Raising a lower bound a few Pauli strings at a time: 4 electrons in 4 orbitals of the singlet [CH]C#N

The singlet C₂HN (SMILES [CH]C#N, with its heavy atoms numbered from the left). It lies along z. Bond lengths in Å: C1–C2 1.27; C2–N 1.20. We keep 4 electrons in 4 localized RHF/cc-pVDZ orbitals, and freeze the other 16. Filled in the mean field: 1 = πy(C1–C2–N), 2 = πx(C2–N). Empty: 3 = πy*(C2–N), 4 = πx*(C1–C2–N).

We keep only the states in which each of the orbital pairs (1, 3) and (2, 4) holds one up and one down electron. Each electron is then a qubit, which is 0 in the first orbital of its pair and 1 in the second. Qubits 1 and 2 are the pairs' up electrons, and 3 and 4 their down electrons. Leaving out states can only raise the energy, so a lower bound for these qubits is not one for the whole active space. In Pauli strings, with rounded coefficients in millihartree and without its constant or any very small terms, H is defined as the average of this sum and its image under the exchange of qubits 1 ↔ 3 and 2 ↔ 4:
100 X1 − 372 Z1 + 49 X2 − 472 Z2 − 158 X1X2 − 100 X1Z2 + 3 Y1Y2 − 80 Z1X2 − 51 Z1Z2 + 123 X1X3 + 114 X1Z3 + 35 Z1Z3 − 180 X1X4 − 115 X1Z4 − 92 Z1X4 − 53 Z1Z4 + 106 X2X4 + 122 X2Z4 + 48 Z2Z4

E₀ is the lowest eigenvalue of this H. Its energy is linear in the moments, the expectation values of Pauli strings. As H is real, we can take the state to be real, so that strings with an odd number of Y's have moment zero. We also average the state over the exchange, so that a string and its image have the same moment. Minimizing ⟨H⟩ over all values of the moments that meet a chosen set of necessary conditions is a semidefinite program, and gives a lower bound (the moment or sum-of-squares hierarchy, or bootstrap).

The conditions that we impose are:
- Box bounds: every moment is within ±1.
- The square O†O has ⟨O†O⟩ ≥ 0 for every real combination O of the operators in a chosen basis, so that their moment matrix ⟨A†B⟩ is positive semidefinite. The basis can hold 1 and any string, times i if it has an odd number of Y's. Products follow from X² = Y² = Z² = 1, XY = iZ, YZ = iX and ZX = iY. A moment enters the program when it first appears in H or in a condition, so a larger basis can bring new unknowns. So we test a candidate on the known part of its matrix, leaving out the operators whose products with it are new moments.

This H is small enough to diagonalize, so we do that first. To make a trial state, we take the main kets of the exact lowest state, and optimize and round their amplitudes. This trial state, which we don't normalize, gives an upper bound. Its kets give the qubits in order, with Z = 1 on 0 and Z = −1 on 1.
ψ = 100|0000⟩ − 11|1010⟩ + 9|0110⟩ + 9|1001⟩ − 9|0101⟩ + 7|1100⟩ + 7|0011⟩ − 6|1000⟩ − 6|0100⟩ − 6|0010⟩ − 6|0001⟩ + 3|1111⟩ + |1101⟩ + |0111⟩
Its energy is U ≈ −914.659, and its correlation energy, counted from its first ket, is 50. By the gap we mean U minus the lower bound, and by a gain or loss a rise or fall of the lower bound. We also use E₀ to judge our progress and decide when to stop.

We start with these operators in the basis:
Basis: 1
The bound is then −2373.

At each step we look for single operators or small groups that would rule out the current minimizer, and shortlist them, mainly by cheap estimates that use ψ. We try each candidate by solving again, and keep the one that raises the bound most per operator. Those that we show or work through are picked afterwards: the winner, and a sample that favours large gains and violations. Choices are made before rounding, and ties or very near ties are broken arbitrarily. Gains, losses and computed bounds follow from the rounded gaps, so a very small gain or loss shows as zero. Moments, matrix entries, weights and other diagnostics are each rounded from unrounded values, so they can disagree in the last digits, or show as zero when small. Numbers are computed in floating point unless they are called proved. Proved bounds are rounded outwards, and the windows between them come from the printed numbers, as do percentages. By the minimizer we mean the optimal moments, taken near their analytic centre if they aren't unique.

The dual solution is a certificate: it writes ⟨H⟩ as the bound plus nonnegative terms, such as weighted squares. A term's slack is its value in ψ, so the slacks add up to the gap and show where the bound, or ψ, falls short. In a tight certificate, an operator's square can therefore have a large weight only if the operator nearly annihilates ψ. A certificate's split into squares isn't unique, so squares that we quote in different places can come from different splits. In tables, O combines the new operators, and perhaps some already in the basis, so that its square has a negative average at the minimizer.

Step 1. The gap is 1458. We try 23 candidates, and show 7.
The off-diagonal moments that lower the minimizer's energy most, relative to ψ, are ⟨X1X4⟩ = 1 (0.15 in ψ; coefficient −180 in ⟨H⟩, counting every term with this moment), ⟨X1X2⟩ = 1 (0.11 in ψ; coefficient −158 in ⟨H⟩) and ⟨X1Z4⟩ = 1 (−0.10 in ψ; coefficient −115 in ⟨H⟩).
add | O | ⟨O†O⟩ | in ψ | gain
X1, X3, X4 | X1 + X3 − X4 | −3.0 | 2.1 | 243
X1, X1X3, X1Z4 | X1 + X1X3 − X1Z4 + 1 | −8.0 | 1.7 | 301
X2, X2X3, X2X4 | X2X4 + 0.6 X2 − 0.6 X2X3 + 1 | −3.4 | 1.9 | 210
iY2, X2X3, X2Z4 | iY2 + X2X3 − X2Z4 | −3.0 | 5.3 | 293
X1X2, X1Z3, X1X4 | X1X2 − X1Z3 + X1X4 − 1 | −8.0 | 3.3 | 439
X1Z2, X1Z3, X1X4 | X1Z2 − X1Z3 + X1X4 − 1 | −8.0 | 1.7 | 360
X1Z3, X1X4, X3X4 | X1X4 − 0.8 X1Z3 + 0.8 X3X4 − 1 | −5.1 | 2.4 | 381
We keep X1X2, X1Z3 and X1X4. The new certificate has X1X2 in the square of X1X2 + 0.78 X1X4 − 0.67 X1Z3 − 1.16, with weight 68, and its cross terms with X1X2 supply all of the coefficient 106 of ⟨X2X4⟩ in ⟨H⟩.

Step 2. The gap is 1019. We try 50 candidates, and show 9.
Off the diagonal, the energy is lowered most by ⟨X1X4⟩ = 1.00 (0.15 in ψ; coefficient −180 in ⟨H⟩), ⟨X1X2⟩ = 0.95 (0.11 in ψ; coefficient −158 in ⟨H⟩) and ⟨X1Z4⟩ = 1 (−0.10 in ψ; coefficient −115 in ⟨H⟩).
The minimizer has ⟨Z1X4⟩ = 0.97 (−0.10 in ψ; coefficient −92 in ⟨H⟩) and ⟨X1⟩ = −1 (−0.12 in ψ; coefficient 100 in ⟨H⟩). For O = X1Z3 − 0.7 X1X2 + 0.7 iX1Y3,
⟨O†O⟩ = 1.98 − 1.4⟨Z1X4⟩ + 1.4⟨X1⟩ = 1.98 − 1.36 − 1.40 = −0.78, against 2.0 in ψ.
Adding iX1Y3 would constrain ⟨X1⟩, whose box-bound term has slack 88. It gains 43.
Other candidates:
add | O | ⟨O†O⟩ | in ψ | gain
X1 | X1 + X1X2 − X1Z3 | −2.9 | 1.1 | 64
iY1, X1Z2, X1X3 | X1Z2 + X1X4 − 0.8 X1X3 + 0.4 iY1 − 0.9 | −7.6 | 2.2 | 536
iY1, X1X3, X1Z4 | X1X2 + X1Z4 − 0.8 X1X3 + 0.4 iY1 − 0.9 | −7.5 | 2.2 | 536
iX1Y2 | X1X2 + 0.7 iX1Y2 − 0.7 X1X4 | −0.78 | 0.85 | 73
X1Z2 | X1Z2 + X1X4 − 1 | −3.0 | 2.6 | 213
X1Z4 | X1X2 − X1Z3 + X1Z4 | −2.9 | 1.1 | 216
iY1X2Z3 | X1X2 − X1Z3 − iY1X2Z3 | −2.7 | 5.3 | 10
iX1Y3Z4 | X1Z3 − X1X4 − iX1Y3Z4 | −2.8 | 3.1 | 24
We keep X1Z4. To see why X1Z4 and X1Z3 go together, note that X1Z4|0000⟩ = X1Z3|0000⟩. So this ket of ψ is annihilated by X1Z4 − X1Z3. Its square averages to 0.16 in ψ, against 1.0 for X1Z4 alone. The new certificate has X1Z4 in the square of X1X2 + 0.86 X1Z4 − 0.42 X1Z3 − 0.94 + …, with weight 71, and its cross terms with X1Z4 supply all of the coefficient −115 of ⟨X1Z4⟩ in ⟨H⟩.

Step 3. The gap is 803. We try 50 candidates, and show 11.
Terms with most slack, taking at most one from each block: the square of X1X4 + 0.99 X1X2 + 0.73 X1Z4 − 1.35 + … with weight 64 has 185; 100(1 − ⟨X1Z2⟩) has 110; 123(1 + ⟨X1X3⟩) has 101.
(a) The minimizer has ⟨X1Z2⟩ = 1 (−0.10 in ψ; coefficient −100 in ⟨H⟩), ⟨X2Z4⟩ = −0.98 (−0.14 in ψ; coefficient 122 in ⟨H⟩) and ⟨X1X4⟩ = 0.95 (0.15 in ψ; coefficient −180 in ⟨H⟩). For O = X1Z2 + X1X4 − 1,
⟨O†O⟩ = 3 + 2⟨X2Z4⟩ − 2⟨X1Z2⟩ − 2⟨X1X4⟩ = 3.00 − 1.96 − 2.00 − 1.90 = −2.86, against 2.6 in ψ.
Adding X1Z2 would constrain ⟨X1Z2⟩, ⟨Z2Z4⟩ and ⟨Z1Z4⟩, whose box-bound terms have slack 110 + 93 + 4 = 207. It gains 211.
(b) The minimizer has ⟨Z1Z2⟩ = −0.99 (0.92 in ψ), ⟨Z1⟩ = 1 and ⟨Z2⟩ = 1. For O = X1 − X1Z3 − X1Z4,
⟨O†O⟩ = 3 − 2⟨Z1⟩ − 2⟨Z2⟩ + 2⟨Z1Z2⟩ = 3.00 − 2.00 − 2.00 − 1.98 = −2.98, against 1.0 in ψ.
Adding X1 would constrain ⟨X1⟩, ⟨X2⟩, ⟨Z2⟩ and ⟨Z1⟩, whose box-bound terms have slack 88 + 43 + 23 + 21 = 175. It gains 138.
Gains from other candidates: X1, X1X3 and X1X3Z4 → 429; Z1 → 140; X1X3 → 192; iY1X4 → 54; Z2Z4 → 93; X3X4 → 20; X1X2Z3 → 42; X1Z2Z3 → 20; iX1Y3Z4 → 29.
We keep X1Z2. Note that X1Z2|0000⟩ = X1Z3|0000⟩. So this ket of ψ is annihilated by X1Z2 − X1Z3. Its square averages to 0.14 in ψ, against 1.0 for X1Z2 alone. The new certificate has X1Z2 in the square of X1X2 + 0.99 X1X4 − 0.87 X1Z3 + 0.76 X1Z2 − 1.64 + …, with weight 40, and its cross terms with X1Z2 supply 60 of the coefficient 122 of ⟨X2Z4⟩ in ⟨H⟩.

Step 4. The gap is 592. We try 50 candidates, and show 8.
Off the diagonal, the energy is lowered most by ⟨X1X4⟩ = 0.87 (0.15 in ψ; coefficient −180 in ⟨H⟩), ⟨X1X2⟩ = 0.83 (0.11 in ψ; coefficient −158 in ⟨H⟩) and ⟨X1X3⟩ = −1 (−0.18 in ψ; coefficient 123 in ⟨H⟩).
The minimizer has ⟨X1Z3⟩ = 0.99 (−0.15 in ψ; coefficient 114 in ⟨H⟩) and ⟨Z1X4⟩ = 0.90 (−0.10 in ψ; coefficient −92 in ⟨H⟩). For O = X1Z3 + 0.9 Z1X4 − 1.3,
⟨O†O⟩ = 3.5 − 2.6⟨X1Z3⟩ − 2.34⟨Z1X4⟩ = 3.50 − 2.57 − 2.11 = −1.18, against 4.1 in ψ.
Adding Z1X4 would bring in the new moment ⟨Y1Y4⟩. It gains 13.
Other candidates:
add | O | ⟨O†O⟩ | in ψ | gain
X1 | X1 − X1Z3 + 1 | −3.0 | 1.2 | 182
Z1 | Z1 + X1Z3 − 1.4 | −1.6 | 1.7 | 156
X4, X1X3X4 | X4 + X1X4 + X1X3X4 | −3.0 | 2.2 | 120
iY1X2 | X1X2 + 0.8 iY1X2 − 0.6 | −0.60 | 0.36 | 10
X1X3 | X1X3 − 0.9 X1X2 + 1 | −2.3 | 2.0 | 122
iX1Y4 | iX1Y4 + 0.9 X1X4 + 0.8 X1Z4 − 0.7 X1Z3 | −2.1 | 0.14 | 132
X1X2X4 | X1X2 − 0.7 X1Z4 + 0.7 X1X2X4 | −0.67 | 2.0 | 10
We keep X1. Note that X1|0000⟩ = X1Z3|0000⟩. So this ket of ψ is annihilated by X1 − X1Z3. Its square averages to 0.11 in ψ, against 1.0 for X1 alone. The new certificate has X1 in the square of X1 − 0.42 X1Z3 − 0.28 X1Z4 + 0.11 + …, with weight 438, and its cross terms with X1 supply all of the coefficient 100 of ⟨X1⟩ in ⟨H⟩.

Step 5. The gap is 410. We try 50 candidates, and show 11.
Terms with most slack: the square of X1X4 + 0.88 X1X2 − 0.65 X1Z3 − 1.5 + … with weight 61 has 191; 123(1 + ⟨X1X3⟩) has 101; 35(1 + ⟨Z1Z3⟩) has 68.
(a) The minimizer has ⟨Z1Z3⟩ = −1 (0.94 in ψ) and ⟨Z1⟩ = 1.00. For O = X1 + iY1 − X1Z3,
⟨O†O⟩ = 3 − 4⟨Z1⟩ + 2⟨Z1Z3⟩ = 3.00 − 4.00 − 2.00 = −3.00, against 1.1 in ψ.
Adding iY1 would constrain ⟨Z1Z3⟩, whose box-bound term has slack 68. It gains 76.
(b) The minimizer has ⟨X1X2⟩ = 0.63 (0.11 in ψ; coefficient −158 in ⟨H⟩) and ⟨Z2Z4⟩ = 0.90. For O = X1X2 + 0.8 iX1Y2Z4 − 0.6,
⟨O†O⟩ = 2 − 1.6⟨Z2Z4⟩ − 1.2⟨X1X2⟩ = 2.00 − 1.44 − 0.76 = −0.20, against 0.37 in ψ.
Adding iX1Y2Z4 would bring in the new moment ⟨Y2Y4⟩. It gains 18.
Gains from other candidates: Z1 → 140; iY3 → 107; iY4 → 36; iX1Y2 → 63; X1X3 → 106; Z1Z3 → 33; iZ2Y3 and X1Z2Z3 → 104; iX1X2Y3 → 37; iX1Z2Y4 → 26.
We keep Z1. Note that Z1|0000⟩ = |0000⟩. So this ket of ψ is annihilated by Z1 − 1. Its square averages to 0.11 in ψ, against 1.0 for Z1 alone. The new certificate has Z1 in the square of Z1 + 0.51 X1X4 + 0.45 X1X2 − 1.04 + …, with weight 169.

Step 6. The gap is 270.2. We try 50 candidates, and show 8.
(a) The minimizer has ⟨X1X3⟩ = −1 (−0.18 in ψ; coefficient 123 in ⟨H⟩) and ⟨Z1Z4⟩ = 1.00. For O = X1Z3 + 0.7 iY3 − 0.7 X1Z2,
⟨O†O⟩ = 1.98 + 1.4⟨X1X3⟩ − 1.4⟨Z1Z4⟩ = 1.98 − 1.40 − 1.40 = −0.82, against 0.42 in ψ.
Adding iY3 would constrain ⟨X1X3⟩, whose box-bound term has slack 101. It gains 86.3.
(b) The minimizer has ⟨Z1⟩ = 0.96. For O = Z1 − X1X3 − 1.4,
⟨O†O⟩ = 3.96 − 2.8⟨Z1⟩ + 2.8⟨X1X3⟩ = 3.96 − 2.69 − 2.80 = −1.53, against 0.81 in ψ.
Adding X1X3 would constrain ⟨X1X3⟩, whose box-bound term has slack 101. It gains 100.3.
Gains from other candidates: iY1 → 69.6; X3 → 80.9; iY1X3 → 71.3; Z1Z3 → 66.5; iX1X3Y4 → 4.8; iX1Y3Z4 → 5.2.
We keep X1X3.

Step 7. The gap is 169.9. We try 50 candidates, and show 7.
Terms with most slack: the square of X1X2 + 0.83 X1X4 − 0.7 X1Z3 − 0.63 + … with weight 60 has 75; 35(1 + ⟨Z1Z3⟩) has 68.
Off the diagonal, the energy is lowered most by ⟨X2X4⟩ = −0.91 (−0.15 in ψ; coefficient 106 in ⟨H⟩), ⟨X2Z4⟩ = −0.42 (−0.14 in ψ; coefficient 122 in ⟨H⟩), ⟨Z1X4⟩ = 0.21 (−0.10 in ψ; coefficient −92 in ⟨H⟩) and ⟨X1X4⟩ = 0.30 (0.15 in ψ; coefficient −180 in ⟨H⟩).
add | O | ⟨O†O⟩ | in ψ | gain
iY1 | X1 + iY1 − X1Z3 | −2.6 | 1.1 | 70.4
iY3 | X1Z3 − 0.8 X1Z2 + 0.3 iY3 + 0.2 X1X4 | −0.10 | 0.18 | 4.7
iX1Y2 | Z1 − iX1Y2 − 0.7 X1X2 − 0.6 | −1.8 | 0.15 | 82.4
iY1Z3 | X1 − X1Z3 − iY1Z3 | −2.6 | 1.1 | 62.7
iX1Y4 | X1X4 + 0.7 X1X2 + 0.7 iX1Y4 | −0.66 | 0.44 | 72.6
iX1Y3X4 | X1Z4 − 0.8 iX1Y3X4 − 0.7 X1Z3 | −0.86 | 0.71 | 5.0
iY1Z3Z4 | iY1Z3Z4 + 0.9 X1Z3 − 0.9 X1Z4 | −2.2 | 1.1 | 58.2
We keep iX1Y2. Note that iX1Y2|0000⟩ = −X1X2|0000⟩. So this ket of ψ is annihilated by iX1Y2 + X1X2. Its square averages to 0.10 in ψ, against 1.0 for iX1Y2 alone. The new certificate has iX1Y2 in the square of X1X2 + iX1Y2 + 0.29 X1Z2 + 0.24 X1X4 + …, with weight 195.

Step 8. The gap is 87.5. We try 50 candidates, and show 8.
Terms with most slack: 35(1 + ⟨Z1Z3⟩) has 68; the square of X1Z3 − 0.52 Z1 − 0.5 X1X4 + 0.65 + … with weight 74 has 14.
Off the diagonal, the energy is lowered most by ⟨Z1X2⟩ = 0.26 (−0.11 in ψ; coefficient −80 in ⟨H⟩) and ⟨X1X3⟩ = −0.28 (−0.18 in ψ; coefficient 123 in ⟨H⟩).
add | O | ⟨O†O⟩ | in ψ | gain
iY1 | X1 + iY1 − X1Z3 | −2.7 | 1.1 | 79.4
Z3 | Z1 + Z3 − 1 | −2.7 | 1.1 | 67.4
iY1X2 | X1 + 0.9 iY1X2 + 0.8 X1X2 − 0.8 X1Z2 | −0.44 | 0.21 | 9.8
Y1Y2 | X1Z2 − 0.9 Y1Y2 − 0.8 X1 + 0.8 iX1Y2 | −0.44 | 0.21 | 12.5
Y1Y2, iX1Y2Z3 | iX1Y2 − Y1Y2 − iX1Y2Z3 | −2.7 | 1.1 | 75.6
iY1Z3 | X1 − X1Z3 − iY1Z3 | −2.7 | 1.1 | 68.0
iY1Z4, X1Z3Z4 | X1Z4 + iY1Z4 − X1Z3Z4 | −2.7 | 1.1 | 61.1
X1Z2Z4 | X1 − X1Z2 − X1Z4 + X1Z2Z4 | −0.25 | 0.14 | 1.1
We keep iY1.

If a square averages to −v at the minimizer, forcing it up to zero should raise the bound by about kv²/2, where k is its stiffness. A new operator often gains more than that, since it allows other squares too. One extra solve gives the stiffness of every square: 1/k = gᵀ(∇²Φ)⁻¹g, where g is the gradient of that average with respect to the independent moments, and Φ = −μ Σ log det is the interior-point solver's barrier, summed over the blocks and scalar inequalities, at the central path's point with μ = gap/200. These estimates can be a poor guide, so we leave them out at steps where box bounds account for much of the gap, and out of a step's table, or its set of worked examples, if that has an estimate far above the gap.

Step 9. The gap is 8.13. We try 50 candidates, and show 6.
The minimizer has ⟨Z2Z4⟩ = 0.79 (0.94 in ψ) and ⟨Z2⟩ = 0.944. For O = X1 − X1Z2 − X1Z4 + X1Z2Z4,
⟨O†O⟩ = 4 − 8⟨Z2⟩ + 4⟨Z2Z4⟩ = 4.00 − 7.55 + 3.16 = −0.39, against 0.14 in ψ.
Adding X1Z2Z4 would bring in the new moments ⟨X1Z2Z4⟩ and ⟨Z1Z2Z4⟩, and give the enlarged matrix the lowest eigenvalue −0.10, whose eigenvector's square has stiffness 1600, which suggests a gain of 8.0. It gains 1.99.
Gains from other candidates: X3 → 1.85; Z3 → 1.95; iY1Z3 → 1.78; Z1X4 → 0.12; X1X2Z3 → 0.00.
We keep X1Z2Z4.

Step 10. The gap is 6.14. We try 50 candidates, and show 8.
Terms with most slack: the square of X1X2 + 0.98 Z1 + 0.82 iX1Y2 − 1.15 + … with weight 90 has 4.0.
add | lowest eigenvector of the enlarged matrix | eigenvalue −v | eigenvector's square in ψ | k | kv²/2 | gain
iY2 | 0.7 X1 + 0.5 iY1 − 0.5 X1Z3 + 0.08 iY2 + … | −0.0056 | 0.057 | 13000 | 0.20 | 0.21
X3 | 0.8 X1 − 0.4 X1Z3 + 0.4 iY1 + 0.2 X3 + … | −0.047 | 0.027 | 2600 | 2.9 | 0.98
Z3 | 0.4 Z1 + 0.4 Z3 − 0.2 X1X3 − 0.8 + … | −0.047 | 0.025 | 2700 | 3.0 | 1.10
iY1Z2 | 0.6 iY1 − 0.5 iY1Z2 + 0.4 X1 − 0.4 X1Z2 + … | −0.0079 | 0.031 | 17 | <0.01 | 0.00
iY1Z3 | 0.5 iY1Z3 − 0.5 iY1 + 0.5 X1Z3 − 0.5 X1 + … | −0.12 | 0.049 | 510 | 3.7 | 0.99
Z1Z3 | 0.7 Z1 − 0.3 Z1Z3 − 0.2 X1Z3 − 0.4 + … | −0.0043 | 0.046 | 9100 | 0.08 | 0.07
iY1Z2Z3 | 0.5 iY1 − 0.5 iY1Z2Z3 − 0.5 X1Z3 + 0.5 X1Z2 + … | −0.058 | 0.079 | 430 | 0.72 | 0.61
iY1Z3Z4 | 0.5 X1Z3 + 0.5 iY1Z3Z4 − 0.5 iY1 − 0.5 X1Z4 + … | −0.058 | 0.079 | 430 | 0.72 | 0.63
We keep Z3.

Step 11. The gap is 5.04. We try 50 candidates, and show 10.
add | eigenvector | −v | in ψ | k | kv²/2 | gain
iX1Y3 | 0.6 Z3 + 0.5 iX1Y3 + 0.4 X1X3 − 0.4 + … | −0.024 | 0.038 | 1800 | 0.52 | 0.51
iY1X3 | 0.6 X1X2 + 0.5 iY1X3 + 0.5 iX1Y2 + 0.3 X1X3 + … | −0.12 | 0.028 | 250 | 1.8 | 0.55
iZ2Y4, Z2X3Z4, iZ2Z3Y4 | 0.6 X1Z2Z4 − 0.5 X1Z3 − 0.5 iZ2Z3Y4 + 0.3 iZ2Y4 + … | −0.11 | 0.050 | 240 | 1.5 | 0.49
Z2Z4 | 0.7 Z3 − 0.6 Z2Z4 + 0.3 X1Z3 − 0.2 X1Z2Z4 + … | −0.068 | 0.074 | 440 | 1.0 | 0.43
X3X4 | 0.6 Z1 − 0.2 X1X3 + 0.09 X3X4 − 0.7 + … | −0.0066 | 0.012 | 18000 | 0.39 | 0.61
iY1Z2X3 | 0.6 iY1Z2X3 + 0.5 iX1Y2 + 0.4 X1X3 + 0.4 X1X2 + … | −0.13 | 0.043 | 99 | 0.84 | 0.39
X1Z3X4 | 0.5 X1Z3X4 + 0.5 Z3 − 0.5 X1X4 − 0.6 + … | −0.20 | 0.036 | 85 | 1.7 | 0.41
X1Z3Z4 | 0.5 X1Z3Z4 + 0.4 Z3 − 0.2 X1Z2Z4 − 0.6 + … | −0.034 | 0.060 | 290 | 0.17 | 0.20
Z2Z3X4 | 0.8 X1Z2 − 0.4 X1Z2Z4 − 0.3 Z2Z3X4 + 0.3 iY1 + … | −0.053 | 0.065 | 100 | 0.14 | 0.16
X1Z2Z3Z4 | 0.5 X1Z2Z3Z4 + 0.4 Z3 − 0.2 X1Z4 − 0.6 + … | −0.042 | 0.071 | 540 | 0.48 | 0.33
We keep X3X4.

Step 12. The gap is 4.43. We try 51 candidates, and show 6.
Terms with most slack: the square of X1X2 + 0.89 iX1Y2 + 0.54 Z1 − 0.71 + … with weight 164 has 3.0.
add | eigenvector | −v | in ψ | k | kv²/2 | gain
iY1X3, Z1X3, X1Z2X3Z4 | 0.6 iY1X3 + 0.5 iY1 + 0.5 X1Z2X3Z4 + 0.3 X1Z2Z4 + … | −0.089 | 0.0088 | 110 | 0.44 | 1.14
Z2Z4 | 0.6 Z3 − 0.6 Z2Z4 − 0.3 X1Z2Z4 + 0.3 X1Z2 + … | −0.031 | 0.048 | 110 | 0.05 | 0.07
Z3Z4 | 0.6 Z3Z4 − 0.5 Z3 + 0.4 X1Z2Z4 + 0.3 X1Z4 + … | −0.057 | 0.023 | 46 | 0.07 | 0.11
Y1Z2Y4 | 0.6 X1X4 + 0.5 Y1Z2Y4 + 0.4 X1Z3 − 0.3 X1Z2Z4 + … | −0.010 | 0.055 | 750 | 0.04 | 0.05
Z2X3X4 | 0.5 X1Z2 − 0.5 X1 − 0.5 X3X4 + 0.4 Z2X3X4 + … | −0.059 | 0.043 | 11 | 0.02 | 0.01
iY1Z2X3Z4 | 0.6 iY1Z2X3Z4 + 0.6 X1X3 − 0.3 X1Z2 − 0.3 X1Z2Z4 + … | −0.049 | 0.0080 | 320 | 0.38 | 0.37
We keep iY1X3, Z1X3 and X1Z2X3Z4.

Step 13. The gap is 3.29. We try 50 candidates, and show 6.
Terms with most slack: the square of X1X2 + 0.92 iX1Y2 + 0.32 X1Z4 − 0.49 + … with weight 206 has 2.4.
add | eigenvector | −v | in ψ | k | kv²/2 | gain
iX1Y3 | 0.5 iX1Y3 − 0.5 Z1 − 0.3 iY1X3 + 0.3 X1X3 + … | −0.026 | 0.0057 | 2200 | 0.74 | 0.56
iX3Y4 | 0.5 X3X4 + 0.5 iX3Y4 + 0.5 X1Z3 − 0.3 Z3 + … | −0.039 | 0.014 | 160 | 0.12 | 0.18
Y3Y4 | 0.6 X1 − 0.4 X1Z3 − 0.4 X3X4 − 0.3 Y3Y4 + … | −0.019 | 0.021 | 160 | 0.03 | 0.04
iX1Y2X3 | 0.6 Z1 − 0.4 iX1Y2 − 0.05 iX1Y2X3 − 0.5 + … | −0.0013 | 0.0028 | 76000 | 0.06 | 0.16
X1X2Z4 | 0.6 X1X2 − 0.3 X1 + 0.3 X1Z2 − 0.3 X1X2Z4 + … | −0.0088 | 0.011 | 10000 | 0.39 | 0.55
iY1Z2Z4 | 0.5 Z1 + 0.4 iY1X3 − 0.4 iY1Z2Z4 − 0.3 Z3 + … | −0.0064 | 0.011 | 1400 | 0.03 | 0.11
We keep iX1Y3. The new certificate has iX1Y3 in the square of X1X3 + 0.92 iX1Y3 + 0.33 X1Z3 + 0.13 Z3 + …, with weight 169, and its cross terms with iX1Y3 supply 40 of the coefficient 123 of ⟨X1X3⟩ in ⟨H⟩.

Step 14. The gap is 2.727. We try 50 candidates, and show 8.
add | eigenvector | −v | in ψ | k | kv²/2 | gain
Z1Z4 | 0.7 Z1 − 0.3 Z1Z4 + 0.2 iY1 − 0.4 + … | −0.0070 | 0.0044 | 2900 | 0.071 | 0.084
iX3Y4 | 0.5 iX3Y4 + 0.4 X3X4 + 0.3 X1X3 − 0.3 Z3 + … | −0.035 | 0.015 | 85 | 0.052 | 0.149
Z3Z4 | 0.6 X1 − 0.4 X1Z3 + 0.4 Z3Z4 + 0.4 X1Z2Z4 + … | −0.010 | 0.022 | 1700 | 0.085 | 0.058
X1X2Z4 | 0.6 X1X2 + 0.4 X1Z2 − 0.4 X1 − 0.3 X1X2Z4 + … | −0.010 | 0.012 | 12000 | 0.60 | 0.583
X1Z2X4 | 0.4 X1 − 0.4 X1Z4 + 0.4 X1Z2Z4 + 0.3 X1Z2X4 + … | −0.0071 | 0.013 | 11000 | 0.28 | 0.595
iY1Z2Z4 | 0.5 iY1Z2Z4 − 0.5 X1X3 − 0.5 iY1X3 + 0.3 X1Z2Z4 + … | −0.025 | 0.020 | 310 | 0.10 | 0.181
Z2X3X4 | 0.6 X1 − 0.4 Z2X3X4 − 0.4 X1Z2 + 0.4 X3X4 + … | −0.047 | 0.034 | 27 | 0.030 | 0.032
Z2X3Z4 | 0.5 iX1Y2 + 0.4 X1X2 + 0.3 X1X3 − 0.3 Z2X3Z4 + … | −0.026 | 0.0071 | 200 | 0.068 | 0.220
We keep X1Z2X4. The new certificate has X1Z2X4 in the square of iX1Y2 + 0.93 X1X2 + 0.28 X1Z2X4 + 0.26 X1Z2Z4 + …, with weight 186, and its cross terms with X1Z2X4 supply 103 of the coefficient 106 of ⟨X2X4⟩ in ⟨H⟩.

Steps 15 to 18, showing only what we keep:
step | gap | add | O | ⟨O†O⟩ | in ψ | gain
15 | 2.132 | Z1Z3 | (no short one found with round coefficients and a sizeable violation) | – | – | 0.464
16 | 1.668 | iX1Y2Z4 | (no short one found with round coefficients and a sizeable violation) | – | – | 0.419
17 | 1.249 | iX1Y4 | X1X2 + X1X4 + 0.9 iX1Y2 + 0.9 iX1Y4 − 0.3 Z1 − 0.3 X1Z2X3Z4 | −0.077 | 0.063 | 0.205
18 | 1.044 | iX1Y2X4 | X1Z4 − 0.84 X1 − 0.84 X1Z2Z4 + 0.7 X1Z2 + 0.31 iX1Y2X4 | −0.00089 | 0.0050 | 0.274

With 22 operators added, the bound is −915.429 and the gap is 0.770. We stop here, because little is left to gain in this way.

Putting every allowed operator into the basis would leave a gap of 0.582.

To see which of the first 17 choices still matter, we take each out of the final basis in turn:
operators | gain when added | loss if removed now
X1X2, X1Z3, X1X4 | 439 | 206.1
X1Z4 | 216 | 1.043
X1Z2 | 211 | 0.953
X1 | 182 | 0.335
Z1 | 140 | 0.330
X1X3 | 100.3 | 0.866
iX1Y2 | 82.4 | 0.196
iY1 | 79.4 | 0.764
X1Z2Z4 | 1.99 | 0.046
Z3 | 1.10 | 0.042
X3X4 | 0.61 | 0.022
iY1X3, Z1X3, X1Z2X3Z4 | 1.14 | 1.170
iX1Y3 | 0.56 | 0.551
X1Z2X4 | 0.595 | 0.001
Z1Z3 | 0.464 | 0.274
iX1Y2Z4 | 0.419 | 0.112
iX1Y4 | 0.205 | 0.456

The sum-of-squares certificate for the conditions that we chose, rounded to rational numbers and verified in exact arithmetic, proves E₀ ≥ −915.429. These are some of its main squares:
weight | operator | slack
221 | X1X4 + 0.92 iX1Y4 + 0.27 X1Z4 − 0.25 + … | 0.33
123 | X1X3 + 0.88 iX1Y3 − 0.54 Z1 + 0.51 + … | 0.38
14 | iX1Y3 − 0.85 iY1X3 − 0.8 Z3 + 0.58 Z1 + … | 0.01
2.1 | X1 + 0.85 X1Z2Z4 − 0.66 Z1 − 0.59 X1Z3 + … | 0.03
1.1 | X1Z4 − 0.99 X1Z3 + 0.95 Z1 − 1.32 + … | 0.01
0.57 | X1X2 + 0.57 X1Z2X4 + 0.55 iX1Y2 + 0.43 Z1Z3 + … | 0.01

With the trial state, we have proved −915.429 ≤ E₀ ≤ −914.658, a window of 0.771, or 1.5% of ψ's correlation energy. Our earlier diagonalization gave E₀ ≈ −915.241, so the lower bound is off by 0.188 and the upper by 0.583.